Testing a 2-RDM bound against second-order perturbation theory: the π electrons of maleimide with its C5–O6 bond stretched to 1.90 Å

Maleimide (C₄H₃NO₂, SMILES O=C1C=CC(=O)N1, with its heavy atoms numbered from the left), with its C5–O6 bond stretched from 1.20 to 1.90 Å. Bond lengths in Å: O1–C2 1.20; C3–C4 1.33; C5–N 1.38. We keep 8 electrons in 7 localized RHF/6-31G orbitals, and freeze the other 42. Filled in the mean field: 1 = π(O1–C2), 2 = p(O6), 3 = π(C5–N), 4 = π(C3–C4). Empty: 5 = π*(C3–C4), 6 = π*(O1–C2), 7 = π*(C5–N).

H = Σ h_pq E_pq + ½ Σ (pq|rs)(E_pq E_rs − δ_qr E_ps), where E_pq = a_p†a_q + b_p†b_q, and a and b annihilate up and down electrons. Our bounds are for this finite model, defined by these rounded integrals, with h_pq = h_qp, (pq|rs) = (qp|rs) = (rs|pq) and all others zero. Repulsion integrals under 12 were replaced by their mean field. All energies are in millihartree.
h11 = −2285, h22 = −2072, h33 = −2464, h44 = −2105, h55 = −1770, h66 = −1997, h77 = −1975, h12 = 6, h13 = −62, h14 = −59, h15 = 9, h16 = 110, h17 = 13, h23 = −17, h24 = −11, h25 = −18, h26 = 14, h27 = −24, h34 = −52, h35 = −14, h36 = −31, h37 = 59, h45 = −21, h46 = 58, h47 = −61, h56 = 69, h57 = 94, h67 = −52
(11|11) = 572, (11|22) = 112, (11|33) = 250, (11|44) = 206, (11|55) = 212, (11|66) = 511, (11|77) = 190, (22|22) = 743, (22|33) = 185, (22|44) = 152, (22|55) = 149, (22|66) = 125, (22|77) = 269, (33|33) = 571, (33|44) = 233, (33|55) = 225, (33|66) = 318, (33|77) = 384, (44|44) = 433, (44|55) = 455, (44|66) = 244, (44|77) = 272, (55|55) = 503, (55|66) = 248, (55|77) = 262, (66|66) = 544, (66|77) = 225, (77|77) = 541
(16|16) = 152, (27|27) = 22, (36|36) = 34, (37|37) = 72, (45|45) = 134, (46|46) = 12, (47|47) = 22
(11|14) = 13, (11|15) = −41, (11|16) = 93, (11|17) = 40, (11|27) = 12, (11|36) = −46, (11|37) = −30, (11|45) = 31, (11|46) = −35, (11|67) = 31, (22|16) = −12, (22|17) = −15, (22|25) = 18, (22|26) = −14, (22|27) = −87, (22|36) = 13, (22|37) = 28, (22|45) = −21, (22|47) = 22, (33|16) = −50, (33|17) = −12, (33|27) = 26, (33|35) = 14, (33|36) = 74, (33|37) = −93, (33|46) = −15, (33|47) = 26, (33|67) = −34, (44|15) = 24, (44|16) = −39, (44|27) = 17, (44|34) = −14, (44|37) = 19, (44|46) = 28, (44|47) = −35, (55|15) = 27, (55|16) = −37, (55|27) = 16, (55|34) = −18, (55|36) = −12, (55|37) = 18, (55|46) = 33, (55|47) = −43, (55|56) = 12, (66|13) = 17, (66|14) = 22, (66|15) = −29, (66|17) = 23, (66|27) = 14, (66|36) = −42, (66|37) = −44, (66|45) = 38, (66|46) = −41, (66|67) = 18, (77|16) = −30, (77|17) = −35, (77|27) = 38, (77|34) = 21, (77|36) = 37, (77|37) = 57, (77|45) = −39, (77|47) = 57, (77|57) = 12, (77|67) = −13
(13|16) = −23, (14|16) = −13, (14|45) = 17, (15|16) = −16, (16|17) = 24, (16|56) = −17, (16|67) = 16, (35|45) = −15, (36|37) = −21, (36|67) = −14, (37|45) = −13, (37|47) = 12, (37|67) = 12, (45|56) = 22, (45|57) = −30

To see why a bound on the energy E of the lowest singlet is loose, we weaken the correlation. Let F = Σ ε_p n_p, where ε is the diagonal of the Fock matrix, and replace H by F + λ(H − F). Does the bound get the energy right to second order in λ, and which conditions make it do so? The variational 2-RDM (two-electron reduced density matrix) lower bound, or bootstrap, is a semidefinite program. Its unknowns are the one- and two-body moments (expectation values), and it minimizes ⟨H⟩ under conditions that the true state meets. The moments that it finds, the minimizer, need not be those of any state. They can be taken real, and averaged over spin rotations. We start with the sum rules ⟨N⟩ = 8, ⟨E_pq N⟩ = 8⟨E_pq⟩ and ⟨S²⟩ = 0, and with ⟨O†O⟩ ≥ 0 for every O that removes two electrons (the P condition), adds two (Q) or moves one (G). At each step we try further conditions, shortlist them by their results, and from that list keep the cheapest that gains at least two thirds as much as the best, as λ → 0 when we aim at weak coupling and otherwise at λ = 1. But if we aim at weak coupling and some get the second order right, we keep the cheapest of those.

For orbital 1, say, α1 = a1†a1, β1 = b1†b1, α1′ = 1 − α1, n1 = E11, and m1 = 2 − n1. A configuration lists the number of electrons in each orbital. The upper bound comes from a trial state, here the lowest singlet eigenvector, at −11048.051. Its main configurations, with their weights rounded down, are 2222000 90.6%, 2220200 3.7%, 0222020 2.8%, 2202002 0.53%, 0222011 0.33%, 2212001 0.28%. Numbers are computed in floating point unless they are called proved. Proved bounds are rounded outwards. Unproved energies and gains can be off by 1 in their last digit, as we round them so that they add up. Working uses the printed numbers, an expectation value given without working uses the unrounded moments, and a 0 may be a small number rounded.

The ε_p = h_pp + Σ_i [2(pp|ii) − (pi|pi)], summed over filled i, are −577, −431, −557, −490, 178, 201 and 139. The mean-field determinant has ⟨H⟩ = −10981.
Second-order perturbation theory lowers the energy by λ² times the sum over excitations of a squared matrix element divided by the rise in F. That is 152²/1556 ≈ 14.85 for 11→66, 134²/1336 ≈ 13.44 for 44→55, 72²/1392 ≈ 3.72 for 33→77, 2·24²/1494 ≈ 0.77 for 11→67, 34²/1516 ≈ 0.76 for 33→66, 2·21²/1454 ≈ 0.61 for 33→67, 4·13²/1364 ≈ 0.50 for 34→57, 22²/1140 ≈ 0.42 for 22→77 and 1.38 for the rest, which add up to 36.45.

At λ = 1, ½ and ¼, the lowest singlet's energy less the determinant's, divided by λ², is −67.051, −46.304 and −40.655. The gaps that P, Q and G leave, divided by λ², are 4.772, 1.858 and 1.361. Their limit as λ → 0 comes from another semidefinite program, for the first- and second-order changes in the moments, and is 1.098. It isn't zero, so P, Q and G get even the second-order energy wrong.

Step 1. We aim at weak coupling, and look at λ = ¼, with the lowest eigenvector there as the trial state. We show a few of the moments, rounded, in units of 10⁻⁶. We mostly pick ones that differ a lot from the trial state's, or that a test below depends on.
moment | meaning | trial state | minimizer
m1m4 | holes in π(O1–C2) times holes in π(C3–C4) | 3 | 687
m1n6 | holes in π(O1–C2) times electrons in π*(O1–C2) | 3135 | 3195
m3n6 | holes in π(C5–N) times electrons in π*(O1–C2) | 191 | 877
n6n7 | electrons in π*(O1–C2) times electrons in π*(C5–N) | 78 | 861
E63² | a pair from π(C5–N) to π*(O1–C2) | −11374 | −16722
E43E76 | electrons from π(C5–N) to π(C3–C4) and from π*(O1–C2) to π*(C5–N) | −12 | −413
E73E74 | electrons from π(C5–N) to π*(C5–N) and from π(C3–C4) to π*(C5–N) | −4824 | −9354
Against the trial state, the minimizer changes the terms of H that move no electrons by +0.096. Among the others, it saves most on moving a pair from π(C5–N) to π*(O1–C2) (−0.045), then two electrons from π(C5–N) and π(C3–C4) to π*(C5–N) (−0.027), then a pair from π(C3–C4) to π*(C5–N) (−0.027).
With K = n5 + n6 + n7 electrons excited, ⟨K(K − 1)⟩/⟨K⟩ would be 1 for double excitations alone. It is 1.00 in the trial state and 1.92 in the minimizer, whose excitations come in larger bunches.

To leading order, a double excitation's probability is the square of its amplitude, the moment that moves two electrons from given filled to given empty spin orbitals. So the sum of those squares, divided by half the number of excited electrons, should be at most 1 to that order. It is 0.997 in the trial state and 1.085 in the minimizer, which gets more amplitude than it pays for in excited electrons.

To find the numbered tests, we scan thousands of simple inequalities at the minimizer, and pick a few that it breaks, favouring short ones with a large estimated gain.

Erdahl's T1 condition is ⟨O†O + OO†⟩ ≥ 0 for any sum O of products of three annihilators. The three-body terms cancel.
(1) This tests the amplitude for moving two electrons from π(C5–N) and π*(O1–C2) to π(C3–C4) and π*(C5–N) with the T1 operators u = a1b3a6 and v = a1b4a7, writing (u,v) for ⟨u†v + vu†⟩.
(u,u) = ⟨α1β3α6 + α1′β3′α6′⟩ = ⟨α6 + α1′β3′ − α1′α6 − β3′α6⟩ = 853 + 123 − 799 − 219 = −42, which is already impossible
(v,v) = ⟨α1β4α7 + α1′β4′α7′⟩ = ⟨α7 + α1′β4′ − α1′α7 − β4′α7⟩ = 331 + 171 − 151 − 191 = 160
(u,v) = ⟨a7†b4†b3a6⟩ = −117
For O = 3u + v, (O,O) = 9(−42) + 160 + 6(−117) = −920, which is impossible. The trial state gives 276.

(2) X = α1′ + β3′ − β6 takes integer values, so X(X − 1) ≥ 0.
⟨½X(X − 1)⟩ = ⟨β6 + α1′β3′ − α1′β6 − β3′β6⟩ = 853 + 123 − 798 − 219 = −41, which is impossible. The trial state gives 7.1.

T2 is like T1, but for products of a creator followed by two annihilators. T2′ extends T2 by letting each of its two squares add its own single annihilators, on any of the same orbitals, to O. Three sets in braces give the orbitals for each of O's three factors. Doublet or quartet limits O to that spin. We can ask that a few orbitals have a positive reduced density matrix, with only the electron numbers and spins that the other orbitals can complete. Its higher moments are new unknowns, shared with any other condition on those orbitals.
A condition's cost is its number of Lagrange multipliers: one for an equation or inequality, and r(r + 1)/2 for each spin block with r rows, which makes 3724 for P, Q and G.
Several candidates are chosen in advance, with each factor on all the filled or all the empty orbitals. They include two blocks of T2′ that we already expect, together, to get the second order right. To search for good orbitals for another condition, we estimate the gains of many choices at the λ that we look at, solve with up to three of the most promising, and list the best at that λ. Other candidates may just take the orbitals of a numbered test. In all we solve with 18 conditions, and list 13.
condition | cost | gap/λ² at 1 | at ½ | at ¼ | as λ → 0
(1) with any coefficients | 3 | 4.725 | 1.688 | 1.270 | 1.086
(2) for every choice of orbitals | 105 | 4.765 | 1.784 | 1.324 | 1.097
quartet T1 | 630 | 3.753 | 1.552 | 1.191 | 1.032
density matrix of {3,4,6,7} | 902 | 3.119 | 0.585 | 0.279 | 0.169
T2′ on {3,4,6,7}†{3,6,7}{3,6,7} | 1068 | 4.330 | 1.068 | 0.618 | 0.432
T1 on {1,2,3,4}{1,2,3,4}{5,6,7} | 1347 | 3.983 | 1.499 | 1.063 | 0.851
T2 on {5,6,7}†{1,2,3,4}{1,2,3,4} | 1347 | 4.772 | 1.858 | 1.361 | 1.098
T2′ on {1,2,3,4}†{5,6,7}{5,6,7} | 1353 | 4.423 | 1.175 | 0.498 | 0.043
T1 on {1,3,7}{1,3,4,6}{1,5,6,7} | 1675 | 2.415 | 0.853 | 0.676 | 0.637
T2′ on {5,6,7}†{1,2,3,4}{1,2,3,4} | 2124 | 4.381 | 1.113 | 0.451 | 0.062
T2′ on {1,2,3,4}†{5,6,7}{5,6,7} plus T2′ on {5,6,7}†{1,2,3,4}{1,2,3,4} | 3477 | 4.124 | 0.982 | 0.383 | 0.000
T2 on {1,2,3,4}†{1,2,3,4}{5,6,7} | 5832 | 4.285 | 1.379 | 0.868 | 0.599
doublet T1 | 6328 | 0.960 | 0.270 | 0.187 | 0.167
The cheapest that gets the second order right, to these digits, is T2′ on {1,2,3,4}†{5,6,7}{5,6,7} plus T2′ on {5,6,7}†{1,2,3,4}{1,2,3,4}. We keep T2′ on {1,2,3,4}†{5,6,7}{5,6,7} plus T2′ on {5,6,7}†{1,2,3,4}{1,2,3,4}.

Step 2. We aim at full strength, and look at λ = 1. The unit is now 10⁻⁴.
moment | meaning | trial state | minimizer
m1n6 | holes in π(O1–C2) times electrons in π*(O1–C2) | 1327 | 1419
m3n6 | holes in π(C5–N) times electrons in π*(O1–C2) | 56 | 339
n6n7 | electrons in π*(O1–C2) times electrons in π*(C5–N) | 62 | 364
E73 | an electron from π(C5–N) to π*(C5–N) | 723 | 777
E73² | a pair from π(C5–N) to π*(C5–N) | −1510 | −1764
Against the trial state, the minimizer changes the terms of H that move no electrons by +11.77. Among the others, it saves most on moving a pair from π(C5–N) to π*(C5–N) (−1.83), then an electron from π(C5–N) to π*(C5–N) (−1.38), then a pair from π(C5–N) to π*(O1–C2) (−1.29).
⟨K(K − 1)⟩/⟨K⟩ is 1.62, against 1.06 in the trial state.

(3) This tests the amplitude for moving an electron from π*(O1–C2) to π*(C5–N) with the T1 operators u = a1b3a6, v = a1b3a7 and w = a1a6b6.
(u,u) = ⟨α1β3α6 + α1′β3′α6′⟩ = ⟨α6 + α1′β3′ − α1′α6 − β3′α6⟩ = 392 + 55 − 359 − 87 = 1
(v,v) = ⟨α1β3α7 + α1′β3′α7′⟩ = ⟨α7 + α1′β3′ − α1′α7 − β3′α7⟩ = 185 + 55 − 81 − 105 = 54
(w,w) = ⟨α1α6β6 + α1′α6′β6′⟩ = ⟨α1′ − α1′α6 − α1′β6 + α6β6⟩ = 401 − 359 − 350 + 340 = 32
(u,v) = ⟨a7†a6 − a7†a6α1′ − a7†a6β3′⟩ = 92 − 77 − (−14) = 29
(u,w) = ⟨b6†b3α1′ − b6†b3α6⟩ = −20 − (−4) = −16
(v,w) = ⟨−a6†b6†b3a7⟩ = 13
For O = 2u − v + w, (O,O) = 4(1) + 54 + 32 − 4(29) + 4(−16) − 2(13) = −116, which is impossible. The trial state gives 32.

Braces limit O to some orbitals.
We solve with 8 conditions, and list 6.
condition | cost | gap/λ² at 1 | at ½ | at ¼ | as λ → 0
quartet T1 | 630 | 3.457 | 0.830 | 0.316 | 0.000
density matrix of {1,3,6,7} | 902 | 2.868 | 0.570 | 0.200 | 0.000
T1 on {1,2,3,4}{1,2,3,4}{5,6,7} | 1347 | 3.719 | 0.871 | 0.331 | 0.000
T1 on {4,5,6,7}{1,3,4,6,7}{1,3,5,6,7} | 2556 | 1.474 | 0.349 | 0.145 | 0.000
T1 on {1,3,4,5,6,7} | 2695 | 1.280 | 0.300 | 0.127 | 0.000
T2 on {5,6,7}†{1,2,3,4}{5,6,7} | 3294 | 3.708 | 0.874 | 0.328 | 0.000
We keep T1 on {4,5,6,7}{1,3,4,6,7}{1,3,5,6,7}.

Step 3. We aim at full strength, and look at λ = 1.
moment | meaning | trial state | minimizer
m1m3 | holes in π(O1–C2) times holes in π(C5–N) | 20 | 113
m3n6 | holes in π(C5–N) times electrons in π*(O1–C2) | 56 | 177
n6n7 | electrons in π*(O1–C2) times electrons in π*(C5–N) | 62 | 197
E65 | an electron from π*(C3–C4) to π*(O1–C2) | −233 | −259
E63² | a pair from π(C5–N) to π*(O1–C2) | −414 | −560
Against the trial state, the minimizer changes the terms of H that move no electrons by +4.25. Among the others, it saves most on moving a pair from π(C5–N) to π*(O1–C2) (−0.50), then an electron from π*(C3–C4) to π*(O1–C2) (−0.46), then an electron from π*(C3–C4) to π*(C5–N) (−0.46).
⟨K(K − 1)⟩/⟨K⟩ is 1.27, against 1.06 in the trial state.

We solve with 9 conditions, and list 5.
condition | cost | gap/λ² at 1 | at ½ | at ¼ | as λ → 0
T2 on {5,6,7}†{1,2,3,4}{5,6,7} | 3294 | 1.474 | 0.349 | 0.145 | 0.000
quartet T2 on {1,3,4,5,6,7} | 4095 | 1.119 | 0.161 | 0.056 | 0.000
T1 on {2,3,5,6,7}{2,3,5,6,7}{1,3,4,5,6,7} | 4560 | 1.223 | 0.301 | 0.126 | 0.000
T2 on {2,3,4,5,6,7}†{3,6,7}{2,3,6,7} | 4761 | 1.443 | 0.340 | 0.140 | 0.000
T2 on {1,2,3,4}†{1,2,3,4}{5,6,7} | 5832 | 1.469 | 0.346 | 0.143 | 0.000
We keep quartet T2 on {1,3,4,5,6,7}.

Step 4. We aim at full strength, and look at λ = 1.
moment | meaning | trial state | minimizer
m1m3 | holes in π(O1–C2) times holes in π(C5–N) | 20 | 83
m3n6 | holes in π(C5–N) times electrons in π*(O1–C2) | 56 | 134
n6n7 | electrons in π*(O1–C2) times electrons in π*(C5–N) | 62 | 141
E63 | an electron from π(C5–N) to π*(O1–C2) | 200 | 205
E65 | an electron from π*(C3–C4) to π*(O1–C2) | −233 | −257
Against the trial state, the minimizer changes the terms of H that move no electrons by +3.70. Among the others, it saves most on moving an electron from π*(C3–C4) to π*(O1–C2) (−0.42), then an electron from π(C5–N) to π*(O1–C2) (−0.40), then a pair from π(C3–C4) to π*(C3–C4) (−0.39).
⟨K(K − 1)⟩/⟨K⟩ is 1.22, against 1.06 in the trial state.

We solve with 6 conditions, and list 5.
condition | cost | gap/λ² at 1 | at ½ | at ¼ | as λ → 0
T1 on {1,2,3,4}{5,6,7}{5,6,7} | 744 | 1.119 | 0.161 | 0.056 | 0.000
density matrix of {1,3,5,6} | 902 | 1.017 | 0.128 | 0.041 | 0.000
density matrices of {1,3,5,6} and {3,4,6,7} | 1804 | 0.938 | 0.097 | 0.025 | 0.000
T2 on {1,2,3,4}†{1,2,3,4}{5,6,7} | 5832 | 1.119 | 0.161 | 0.056 | 0.000
doublet T1 | 6328 | 0.807 | 0.099 | 0.031 | 0.000
We keep doublet T1.

At λ = 1 the gap is now 0.807, and the error in the second-order energy has gone from 1.098 to 0.000. Leaving out each addition in turn would lose 0.003, 0.010, 0.116 and 0.312 at λ = 1. For comparison, P, Q and G would leave 0.925 with all of T1 at a cost of 6958, or 0.113 with all of T2′ at a cost of 74781.

For the conditions that we kept, the Lagrange multipliers write H as a constant plus terms with nonnegative expectation values (a sum-of-squares certificate, too long to print). Rounding them and the trial state, checking in exact arithmetic and rounding the result outwards proves −11048.859 ≤ E ≤ −11048.050.
Evaluating the certificate in the trial state shows where the remaining gap is, rounded so as to add up: 0.054 in P, 0.059 in Q, 0.249 in G, 0.010 in T2′ on {1,2,3,4}†{5,6,7}{5,6,7} plus T2′ on {5,6,7}†{1,2,3,4}{1,2,3,4}, 0.024 in T1 on {4,5,6,7}{1,3,4,6,7}{1,3,5,6,7}, 0.161 in quartet T2 on {1,3,4,5,6,7} and 0.250 in doublet T1.